Combining N-representability conditions on a budget: the valence electrons of MgC⁺ at 2.12 Å

MgC⁺, with its nuclei 2.12 Å apart along z. We keep 5 electrons in 8 delocalized ROHF/cc-pVDZ orbitals of the quartet, named by their main parts, and freeze the other 12. Filled in the mean field: 1 = σ(Mg–C). Half filled: 2 = σ′(Mg–C), 3 = px(C), 4 = py(C). Empty: 5 = sp(Mg) + σ*(Mg–C), 6 = px(Mg), 7 = py(Mg), 8 = sp(Mg) − σ*(Mg–C).

H = Σ h_pq E_pq + ½ Σ (pq|rs)(E_pq E_rs − δ_qr E_ps), where E_pq = a_p†a_q + b_p†b_q, and a and b annihilate up and down electrons. Our bounds are for this finite model, defined by these rounded integrals, with h_pq = h_qp, (pq|rs) = (qp|rs) = (rs|pq) and all others zero. Repulsion integrals under 15 were replaced by their mean field. All energies are in millihartree.
h11 = −2694, h22 = −2251, h33 = −2330, h44 = −2330, h55 = −1275, h66 = −1227, h77 = −1227, h88 = −1572, h12 = 169, h15 = 168, h18 = −341, h25 = 317, h28 = −148, h36 = 261, h47 = 261, h58 = 313
(11|11) = 537, (11|22) = 438, (11|33) = 496, (11|44) = 496, (11|55) = 229, (11|66) = 239, (11|77) = 239, (11|88) = 374, (22|22) = 483, (22|33) = 447, (22|44) = 447, (22|55) = 220, (22|66) = 222, (22|77) = 222, (22|88) = 315, (33|33) = 527, (33|44) = 475, (33|55) = 208, (33|66) = 226, (33|77) = 217, (33|88) = 340, (44|44) = 527, (44|55) = 208, (44|66) = 217, (44|77) = 226, (44|88) = 340, (55|55) = 296, (55|66) = 240, (55|77) = 240, (55|88) = 228, (66|66) = 252, (66|77) = 225, (66|88) = 230, (77|77) = 252, (77|88) = 230, (88|88) = 303
(12|12) = 73, (13|13) = 93, (14|14) = 93, (15|15) = 20, (18|18) = 64, (23|23) = 36, (24|24) = 36, (25|25) = 46, (26|26) = 17, (27|27) = 17, (28|28) = 31, (34|34) = 26, (36|36) = 29, (38|38) = 18, (47|47) = 29, (48|48) = 18, (56|56) = 33, (57|57) = 33, (58|58) = 29, (68|68) = 21, (78|78) = 21
(11|15) = −59, (11|18) = 107, (11|25) = −82, (11|28) = 33, (11|36) = −66, (11|47) = −66, (11|58) = −76, (22|12) = −71, (22|15) = −15, (22|18) = 53, (22|25) = −96, (22|28) = 50, (22|36) = −65, (22|47) = −65, (22|58) = −62, (33|12) = −49, (33|15) = −39, (33|18) = 91, (33|25) = −88, (33|28) = 40, (33|36) = −82, (33|47) = −71, (33|58) = −69, (44|12) = −49, (44|15) = −39, (44|18) = 91, (44|25) = −88, (44|28) = 40, (44|36) = −71, (44|47) = −82, (44|58) = −69, (55|12) = 21, (55|25) = 24, (66|12) = 22, (66|28) = −18, (77|12) = 22, (77|28) = −18, (88|12) = 18, (88|15) = −32, (88|18) = 55, (88|25) = −33, (88|36) = −27, (88|47) = −27, (88|58) = −42
(12|15) = −18, (12|25) = 32, (12|28) = −28, (12|36) = 27, (12|47) = 27, (13|23) = −29, (13|26) = 23, (13|38) = 16, (13|68) = −24, (14|24) = −29, (14|27) = 23, (14|48) = 16, (14|78) = −24, (15|18) = −26, (18|25) = −26, (18|28) = 25, (18|36) = −29, (18|47) = −29, (18|58) = −23, (25|28) = −27, (25|36) = 28, (25|47) = 28, (25|58) = 26, (26|56) = 16, (27|57) = 16, (28|36) = −20, (28|47) = −20, (36|47) = 24, (36|58) = 15, (47|58) = 15

What is the best lower bound on the energy E of the lowest quartet that we can find, if the conditions that we add to P, Q and G may cost 6000 in all? The variational 2-RDM (two-electron reduced density matrix) lower bound, or bootstrap, is a semidefinite program. Its unknowns are the one- and two-body moments (expectation values), and it minimizes ⟨H⟩ under conditions that the true state meets. The moments that it finds, the minimizer, need not be those of any state. They can be taken real, and averaged over spin rotations and the changes of orbitals' signs that leave H unchanged. For an open shell, averaging over rotations makes the program smaller but the bound weaker. We start with the sum rules ⟨N⟩ = 5, ⟨E_pq N⟩ = 5⟨E_pq⟩ and ⟨S²⟩ = 15/4, and with ⟨O†O⟩ ≥ 0 for every O that removes two electrons (the P condition), adds two (Q) or moves one (G).

For orbital 1, say, n1 = E11, m1 = 2 − n1, q1 = n1 − 1, S1 is its spin, and z1, s1 and d1 project on zero, single and double occupation. A configuration lists the number of electrons in each orbital. The upper bound comes from a trial state, here the lowest quartet eigenvector, at −7920.400. Its main configurations, with their weights rounded down, are 21110000 92.9%, 20111000 1.2%, 11111000 0.93%, 21010100 0.50%, 21100010 0.50%, 20011100 0.40%. Numbers are computed in floating point unless they are called proved. Proved bounds are rounded outwards. Unproved energies and gains can be off by 1 in their last digit, as we round them so that they add up. Working uses the printed numbers, an expectation value given without working uses the unrounded moments, and a 0 may be a small number rounded.

P, Q and G give −7933.817, which leaves a gap of 13.417. We show a few of the moments, rounded, in units of 10⁻³. We mostly pick ones that differ a lot from the trial state's, or that a test below depends on.
moment | meaning | trial state | minimizer
m1 | holes in σ(Mg–C) | 41 | 86
n5 | electrons in orbital 5 | 38 | 77
q2 | excess electrons in σ′(Mg–C) | −26 | −4
z1 | σ(Mg–C) empty | 6 | 32
q2n5 | excess electrons in σ′(Mg–C) times electrons in orbital 5 | −23 | −37
S1·S3 | spin correlation of σ(Mg–C) and px(C) | 3 | 12
E81 | an electron from σ(Mg–C) to orbital 8 | 18 | 23
Against the trial state, the minimizer changes the terms of H that move no electrons by +28.28. Among the others, it saves most on moving an electron from σ(Mg–C) to orbital 8 (−5.49), then an electron from orbital 5 to orbital 8 (−3.38), then a pair from σ(Mg–C) to orbital 8 (−3.01).

Erdahl's T1 condition is ⟨O†O + OO†⟩ ≥ 0 for any sum O of products of three annihilators. The three-body terms cancel. T2 is like T1, but for products of a creator followed by two annihilators. The negative eigenvalues of the whole T1 matrix, over spin orbitals, add up to −247 in those units, with most weight on products of the orbitals 225 (10%), 138 (6%), 148 (6%) and 134 (6%). Those of T2 add up to −870, led by 1†12 (5%), 1†13 (5%), 1†14 (5%) and 1†22 (4%).

To find the numbered tests, we scan thousands of simple inequalities at the minimizer, and pick a few that it breaks, favouring short ones with a large estimated gain.

(1) The spin of px(C) can couple to σ(Mg–C) only while that holds one electron, and S1·S3 is −¾ in a singlet and ¼ in a triplet. So S1·S3 ≤ ¼ s1.
⟨¼ s1 − S1·S3⟩ = ¼(21) − 12 = −6.75, which is impossible. The trial state gives 4.5.

(2) X = q2 + n5, the electrons in σ′(Mg–C) and orbital 5 less 1, takes integer values, so X² ≥ X.
⟨X⟩ = ⟨q2 + n5⟩ = −4 + 77 = 73
⟨X²⟩ = ⟨1 + n5 − s2 + 2 d5 + 2 q2n5⟩ = 1000 + 77 − 968 + 2(5) + 2(−37) = 45
⟨½X(X − 1)⟩ = ½(45) − ½(73) = −14, which is impossible. The trial state gives 9.1.

(3) W = S1·S2 − 3 S1·S3 vanishes unless σ(Mg–C) has an unpaired electron. If only orbital 2 has one too, W ≥ −¾, and if only 3 has, W ≥ −¾. If both have, W is −½ in the quartet and ½ ± ½√13 in the doublets. So, rounding down, W ≥ −(11/8) s1.
⟨(11/8) s1 + S1·S2 − 3 S1·S3⟩ = (11/8)(21) + (−10) − 3(12) ≈ −17.1, which is impossible. The trial state gives 23.5.

(4) The spin of py(C) can couple to σ(Mg–C) only while that holds one electron. So S1·S4 ≤ ¼ s1.
⟨¼ s1 − S1·S4⟩ = ¼(21) − 12 = −6.75, which is impossible. The trial state gives 4.5.

Three sets in braces give the orbitals for each of O's three factors. Doublet or quartet limits O to that spin. We can ask that a few orbitals have a positive reduced density matrix, with only the electron numbers and spins that the other orbitals can complete. Its higher moments are new unknowns, shared with any other condition on those orbitals. Three-positivity is ⟨O†O⟩ ≥ 0 for every O with terms of degree one and three, with the three-body moments as new unknowns.
A condition's cost is its number of Lagrange multipliers: one for an equation or inequality, and r(r + 1)/2 for each spin block with r rows, which makes 6304 for P, Q and G. Its least eigenvalue is that of its matrix at the current minimizer, in the moments' units, with a row for each distinct product of operators. Its gain is the rise in the bound when we add it and solve again. A density matrix has a row for each allowed state. Higher moments are chosen to make the least eigenvalue as large as possible, even where kept conditions share them.
These are the candidates, each tried on its own. Some come from the tests. The others are of types drawn at random, with any orbitals picked from many choices for a large estimated gain, at this minimizer or at the one with another candidate added.
condition | cost | least eigenvalue | gain
(a) (2) for every choice of orbitals | 28 | – | 0.172
(b) (1) for every choice of orbitals | 56 | – | 0.627
(c) density matrix of {1,2,4,7} | 438 | −0.88 | 4.024
(d) density matrix of {1,2,3,6} | 438 | −0.88 | 4.024
(e) three-positivity on {1,2,3} | 1094 | −9.5 | 2.036
(f) T1 on {1,2,3}{1,2,3,5}{2,3,5,6,8} | 1411 | −18 | 1.964
(g) T1 on {1,2,8}{2,3,5,8}{1,3,5,6,8} | 1901 | −18 | 2.236
(h) doublet T1 on {1,2}{3,4,8}{1,2,3,5,6,7,8} | 2080 | −12 | 2.307

Do the gains add? We try some pairs.
conditions | cost | sum of their gains | gain together
(a) and (b) | 84 | 0.799 | 0.790
(a) and (c) | 466 | 4.196 | 4.025
(a) and (e) | 1122 | 2.208 | 2.141
(a) and (g) | 1929 | 2.408 | 2.236
(b) and (e) | 1150 | 2.663 | 2.101
(b) and (h) | 2136 | 2.934 | 2.316
(d) and (e) | 1532 | 6.060 | 4.024
(d) and (f) | 1849 | 5.988 | 4.553
(d) and (h) | 2518 | 6.331 | 5.219
(e) and (f) | 2505 | 4.000 | 2.968
(f) and (g) | 3312 | 4.200 | 2.236
(f) and (h) | 3491 | 4.271 | 3.144
Of these pairs, (d) and (e) overlap most, by 2.036. No pair gains much more than its parts.

These are all the combinations that fit the budget and leave no room for another candidate.
conditions | cost | sum of their gains | gain together
(a), (b), (c), (d), (e), (f) and (g) | 5366 | 15.083 | 7.134
(a), (b), (c), (d), (e), (f) and (h) | 5545 | 15.154 | 7.069
(a), (b), (c), (d), (g) and (h) | 4941 | 13.390 | 7.469
(a), (b), (c), (e), (g) and (h) | 5597 | 11.402 | 6.352
(a), (b), (c), (f), (g) and (h) | 5914 | 11.330 | 6.307
(a), (b), (d), (e), (g) and (h) | 5597 | 11.402 | 5.578
(a), (b), (d), (f), (g) and (h) | 5914 | 11.330 | 5.578
(a), (c), (d), (e), (g) and (h) | 5979 | 14.799 | 7.469
We keep (a), (b), (c), (d), (g) and (h). Adding up the separate gains would have chosen (a), (b), (c), (d), (e), (f) and (h), and lost 0.400.

The gap is now 5.948. What is still wrong with the minimizer? The unit is now 10⁻⁴.
moment | meaning | trial state | minimizer
m1 | holes in σ(Mg–C) | 412 | 548
s4 | py(C) singly occupied | 9808 | 9663
S3·S7 | spin correlation of px(C) and py(Mg) | 44 | 56
S4·S6 | spin correlation of py(C) and px(Mg) | 44 | 56
E81 | an electron from σ(Mg–C) to orbital 8 | 182 | 266
Against the trial state, the minimizer changes the terms of H that move no electrons by +10.47. Among the others, it saves most on moving an electron from σ(Mg–C) to orbital 8 (−2.84), then a pair from σ(Mg–C) to orbital 8 (−1.21), then an electron from orbital 5 to orbital 8 (−0.86).

The negative eigenvalues of T1 add up to −229, led by 148 (14%), 124 (14%), 118 (12%) and 134 (12%). Those of T2 add up to −2078, led by 2†18 (4%), 1†14 (3%), 1†13 (3%) and 1†12 (3%).

(5) Let T = S4 + S7, the spin of py(C) and py(Mg), and R = S − T. They must couple to spin 3/2, so T·S = ½(S² + T² − R²) is 0 if T² = 0, and otherwise has these ranges: T² = ¾, −¾ to 5/4; T² = 2, −3/2 to 5/2. So 5 T² − 3 T·S ≥ 0.
⟨T²⟩ = ⟨¾ s4 + ¾ s7 + 2 S4·S7⟩ = ¾(9663) + ¾(240) + 2(−8) ≈ 7411
⟨T·R⟩ = ⟨S1·S4 + S2·S4 + S3·S4 + S4·S5 + S4·S6 + S4·S8 + S1·S7 + S2·S7 + S3·S7 + S5·S7 + S6·S7 + S7·S8⟩ = 27 + 2338 + 2372 + 75 + 56 + 17 + 7 + 19 + 56 + 14 + 3 + 5 = 4989
With T·S = T² + T·R, ⟨5 T² − 3 T·S⟩ = ⟨2 T² − 3 T·R⟩ = 2(7411) − 3(4989) = −145, which is impossible. The trial state gives 35.

(6) While py(C) holds one electron, the other orbitals have spin 1 or 2, to make 3/2 in all. Then S4·S = ½(S² + S4² − (S − S4)²) is 5/4 or −¾. So S4·S ≤ (5/4) s4.
⟨S4·S⟩ = ⟨¾ s4 + S1·S4 + S2·S4 + S3·S4 + S4·S5 + S4·S6 + S4·S7 + S4·S8⟩ = ¾(9663) + 27 + 2338 + 2372 + 75 + 56 + (−8) + 17 ≈ 12124
⟨(5/4) s4 − S4·S⟩ = (5/4)(9663) − 12124 ≈ −45, which is impossible. The trial state gives 11.5.

T2′ extends T2 by letting each of its two squares add its own single annihilators, on any of the same orbitals, to O.
Leaving out each addition in turn would lose 0.000, 0.000, 1.891, 1.162, 0.454 and 0.335. So (1) for every choice of orbitals, for one, could now be dropped. For comparison, P, Q and G would leave 7.271 with all of T1 at a cost of 15792, or 1.281 with all of T2′ at a cost of 164856.

For the member of the multiplet with Sz = S, which S₊ annihilates, instead of the average over rotations, P, Q and G alone would cost 18200 and leave an energy gap of 0.766.

For the conditions that we kept, the Lagrange multipliers write H as a constant plus terms with nonnegative expectation values (a sum-of-squares certificate, too long to print). Rounding them and the trial state, checking in exact arithmetic and rounding the result outwards proves −7926.349 ≤ E ≤ −7920.400.
Evaluating the certificate in the trial state shows where the remaining gap is, rounded so as to add up: 0.933 in P, 0.241 in Q, 2.447 in G, 0.557 in the density matrix of {1,2,4,7}, 0.470 in the density matrix of {1,2,3,6}, 0.747 in T1 on {1,2,8}{2,3,5,8}{1,3,5,6,8} and 0.553 in doublet T1 on {1,2}{3,4,8}{1,2,3,5,6,7,8}. The other conditions have under 0.001 each.